Two-photon Rabi model: which of two sectors lies lower

A doublet (σz = ±1, σ₊ = σ₋† = |↑⟩⟨↓|) couples to an untruncated oscillator a. In units of a's quantum,
H = a†a + 0.1σz + 0.1(a² + a†²)(σ₊ + σ₋).
E₁ is the lowest energy among the states that H connects to |0,↓⟩ (no quanta), and E₂ the same for |1,↑⟩. Enclose E₂ − E₁.

Bounds are rounded outwards (lower ones down, upper ones up), and pivots are rounded down. Gaps come from the printed numbers.

First sector. a²σ₊ annihilates |0,↓⟩, and a†²σ₊ and a†²σ₋ alternately generate |0,↓⟩, |2,↑⟩, |4,↓⟩, |6,↑⟩, |8,↓⟩, …. In this chain d(n) = ⟨n|H|n⟩ and β(n) = ⟨n−1|H|n⟩², counting sites from 0.
|4j,↓⟩: d(2j) = 4j − 0.1, β(2j) = 0.01(4j)(4j−1).
|4j+2,↑⟩: d(2j+1) = (4j+2) + 0.1 = 4j + 2.1, β(2j+1) = 0.01(4j+2)(4j+1).
Thus d = −0.1, 2.1, 3.9, 6.1, 7.9, 10.1, 11.9, 14.1, … and β = 0, 0.02, 0.12, 0.3, 0.56, 0.9, 1.32, 1.82, ….

Second sector. a²σ₋ annihilates |1,↑⟩, and a†²σ₋ and a†²σ₊ alternately generate |1,↑⟩, |3,↓⟩, |5,↑⟩, |7,↓⟩, |9,↑⟩, ….
|4j+1,↑⟩: d(2j) = (4j+1) + 0.1 = 4j + 1.1, β(2j) = 0.01(4j+1)(4j).
|4j+3,↓⟩: d(2j+1) = (4j+3) − 0.1 = 4j + 2.9, β(2j+1) = 0.01(4j+3)(4j+2).
Thus d = 1.1, 2.9, 5.1, 6.9, 9.1, 10.9, 13.1, 14.9, … and β = 0, 0.06, 0.2, 0.42, 0.72, 1.1, 1.56, 2.1, ….

In the first sector, ψ = (20, −1) has Σψ² = 401 and Σdψ² = −40 + 2.1 = −37.9, and the links subtract 2(20√0.02) ≥ 5.65, so ⟨H⟩ ≤ (−37.9 − 5.65)/401 ≤ −0.108. For any weight q > 0, a link can lower the energy by at most qψ(n)² + (β/q)ψ(n−1)², by a completed square. So H ≥ diag R, with R(n) = d(n) − q(n) − β(n+1)/q(n+1) and q(0) = 0. In the second sector, q(2j) = 0.625(4j+1) and q(2j+1) = 0.625(4j+3) give, for n ≥ 1,
R(2j) = 4j + 1.1 − 0.625(4j+1) − 0.016(4j+2) = 1.436j + 0.443,
R(2j+1) = 4j + 2.9 − 0.625(4j+3) − 0.016(4j+4) = 1.436j + 0.961.
Beyond site 3, R(n) ≥ R(4) = 3.315 ≥ x = 1.065, so there the pivots of H − x, eliminated inwards by p(n) = d(n) − x − β(n+1)/p(n+1), are at least q(n). From q(4) = 5.625, rounding down:
p(3): 5.835 − 0.72/5.625 → 5.707
p(2): 4.035 − 0.42/5.707 → 3.961
p(1): 1.835 − 0.2/3.961 → 1.784
p(0): 0.035 − 0.06/1.784 → 0.001
All are positive, so E₂ ≥ 1.065 > −0.108 ≥ E₁.

Conversely, for E₂, ψ = (20, −3) has Σψ² = 409 and Σdψ² = 440 + 26.1 = 466.1, and the links subtract 2(60√0.06) ≥ 29.39, so ⟨H⟩ ≤ (466.1 − 29.39)/409 ≤ 1.068. For E₁, q(2j) = 0.8(4j) and q(2j+1) = 0.8(4j+2) give
R(2j) = 4j − 0.1 − 0.8(4j) − 0.0125(4j+1) = 0.75j − 0.1125,
R(2j+1) = 4j + 2.1 − 0.8(4j+2) − 0.0125(4j+3) = 0.75j + 0.4625.
Beyond site 3, R(n) ≥ R(4) = 1.3875 ≥ x = −0.111, and from q(4) = 6.4:
p(3): 6.211 − 0.56/6.4 → 6.123
p(2): 4.011 − 0.3/6.123 → 3.962
p(1): 2.211 − 0.12/3.962 → 2.18
p(0): 0.011 − 0.02/2.18 → 0.001
Hence 1.173 ≤ E₂ − E₁ ≤ 1.068 + 0.111 = 1.179.

With more digits, and the two gaps' sum relative to the splitting of about 1.18:
last site kept | E₁ | E₂ | both gaps/splitting | decided | time
1 | [−0.10921, −0.10905] | [1.0660, 1.0673] | 0.0012 | yes | 7 ms
2 | [−0.1091795, −0.1091774] | [1.066346, 1.066369] | 2.1e-5 | yes | 7 ms
3 | [−0.109179039, −0.109179016] | [1.06635156, 1.06635195] | 3.5e-7 | yes | 7 ms
So 1.17553057 ≤ E₂ − E₁ ≤ 1.17553099 from the last row, against 1.2 without the coupling. The last row's upper states have ⟨a†a⟩ ≈ 0.00852 and ⟨σz⟩ ≈ −0.992, against ⟨a†a⟩ ≈ 1.04 and ⟨σz⟩ ≈ 0.963 (uncertified).

With the couplings scaled by λ:
λ | E₂ − E₁
0.25 | [1.198, 1.199]
0.5 | [1.193, 1.194]
0.75 | [1.186, 1.187]
1 | [1.175, 1.176]
1.25 | [1.161, 1.162]
1.5 | [1.144, 1.145]
2 | [1.099, 1.100]